Ground-state energy of soft matter in 5 dimensions with the contact repulsion max(0, 1 − r/1.8)^(3/2)

Identical classical particles lie in 5 dimensions at mean density 1, with the pair energy v(r) = max(0, 1 − r/1.8)^(3/2). They may coincide. Bound e₀, the infimum of the energy per particle e over all periodic configurations, with any cell and any number of particles in it.

Bounds are rounded outwards (lower ones down, upper ones up) after allowing for numerical error, which can move even a round value. Unless stated otherwise, gaps come from the printed bounds, and shares of the gap are rounded so that they add up.

Poisson summation gives, for any smooth and rapidly falling radial h,
e = [ĥ(0) − h(0)]/2 + ½ Σ n (v − h)(r) + ½ Σ m ĥ(k),
where n is the mean number of partners at distance r, m ≥ 0 is the Bragg intensity at |k| > 0 (1 for each reciprocal vector of a lattice), and transforms use exp(−2πik·x). The first term is Cohn and Kumar's bound if h ≤ v and ĥ ≥ 0. Numerically v̂(0) = 8.479, and v̂ dips to −0.063 at k = 0.82, so h = v isn't allowed. The D₅* crystal has its first Bragg shell at 1.231, and putting that at the dip would take (1.231/0.82)⁵ = 7.6 particles per site.

The best trial crystal from a wider scan, and four of its rivals, with each pair on a site costing v(0) = 1. Both v and e use the unrounded r, and e covers all shells, with the tail bounded.
crystal | per site | first three r (n) on other sites | v(r) | e, at most
D₅ | 6 | 1.762 (240), 2.491 (540), 3.051 (1440) | 0.00310, 0, 0 | 2.873
D₅ | 7 | 1.817 (280), 2.569 (630), 3.147 (1680) | 0, 0, 0 | 3.001
A₅⁺³ | 7 | 1.775 (210), 2.173 (210), 2.806 (924) | 0.00168, 0, 0 | 3.18
D₅* | 5 | 1.585 (50), 1.772 (160), 2.241 (200) | 0.0413, 0.00194, 0 | 3.19
D₅* | 6 | 1.644 (60), 1.838 (192), 2.325 (240) | 0.0256, 0, 0 | 3.27
Thick alternating slabs of two crystals do better: D₅ with 7 per site (volume 0.93 per particle, e ≤ 3.052) and D₅ with 6 per site (volume 1.06 per particle, e ≤ 2.617). The lever rule gives them 6/13 and 7/13 of the particles, so e₀ ≤ 2.818.

A certificate of degree 3. With x = 0.5πr² and y = πk²/0.5, the transform takes x, x², x³ times e⁻ˣ to 2.5 − y, 8.75 − 7y + y², 39.375 − 47.25y + 13.5y² − y³ times 0.5^(−5/2) e⁻ʸ. So
h = (0.86 + 0.0407x + 0.141x² − 0.036x³) e⁻ˣ has
ĥ = 0.5^(−5/2) (0.778 + 0.6733y − 0.345y² + 0.036y³) e⁻ʸ.
Interval arithmetic proves h ≤ v and ĥ ≥ 0. It's nearly tight at r = 0.39 (v = 0.6933, h = 0.6908), r = 1.79 (v = 0.0004141, h = 0.0003054) and k = 0.92 (ĥ = 0.00044). With ĥ(0) = 4.4010 it gives e₀ ≥ 1.7.

Higher degrees, verified in the same way, with the best of five widths. Gaps are relative to the correlation energy, 1.422, by which the upper bound undercuts the 4.24 of uncorrelated particles. The shells (uncertified) are the first with a weight over 0.001 in the relaxed optimum, the cheapest n, m ≥ 0 that obey Poisson's formula to that degree. No configuration need have them.
degree | x/πr² | r (n) | k (m) | lower bound | gap | seconds (for that width)
3 | 0.5 | 0.388 (5.1), 1.794 (300) | 0.916 (44) | 1.79 | 72% | 0.08
7 | 0.5 | 0.374 (5.74), 1.794 (277), 2.734 (1321) | 0.879 (38.9), 1.426 (165) | 2.053 | 54% | 0.09
15 | 0.8 | 0.337 (5.67), 1.794 (274), 2.641 (813) | 0.875 (39.9), 1.375 (140) | 2.104 | 50% | 0.2
27 | 1 | 0.321 (5.59), 1.794 (274), 2.628 (708) | 0.876 (40.6), 1.37 (143) | 2.108 | 50% | 0.3
41 | 1 | 0.32 (5.58), 1.794 (274), 2.625 (672) | 0.876 (40.6), 1.37 (143) | 2.109 | 50% | 0.6
So 2.109 ≤ e₀ ≤ 2.818.

The gap, from unrounded values, shell by shell in the best trial state (within a slab, m is multiplied by its density):
crystal, per site | shell | n or m | share of gap
D₅, 7 | r = 0 | 6 | 19.0%
D₅, 7 | r = 1.791 | 280 | 0.1%
D₅, 7 | k = 0.79 | 10.8 | 8.7%
D₅, 7 | k = 0.883 | 34.4 | 0.1%
D₅, 6 | r = 0 | 5 | 18.5%
D₅, 6 | r = 1.782 | 240 | 1.6%
D₅, 6 | k = 0.793 | 9.43 | 7.9%
D₅, 6 | k = 0.887 | 30.2 | 0.3%
The density difference between the slabs, which is intensity near k = 0, supplies 1.5%. Farther shells supply 42.3%.

The last h also proves e₀ ≥ 2.5606ρ − 0.4516 at every density ρ. If no two particles are closer than r₀, h ≤ v is only needed beyond it, and degree 41 gives no gain for r₀ = 0.3, e ≥ 2.390 for r₀ = 0.5 and e ≥ 2.904 for r₀ = 0.7. So no configuration that keeps all particles 0.7 apart can reach e₀.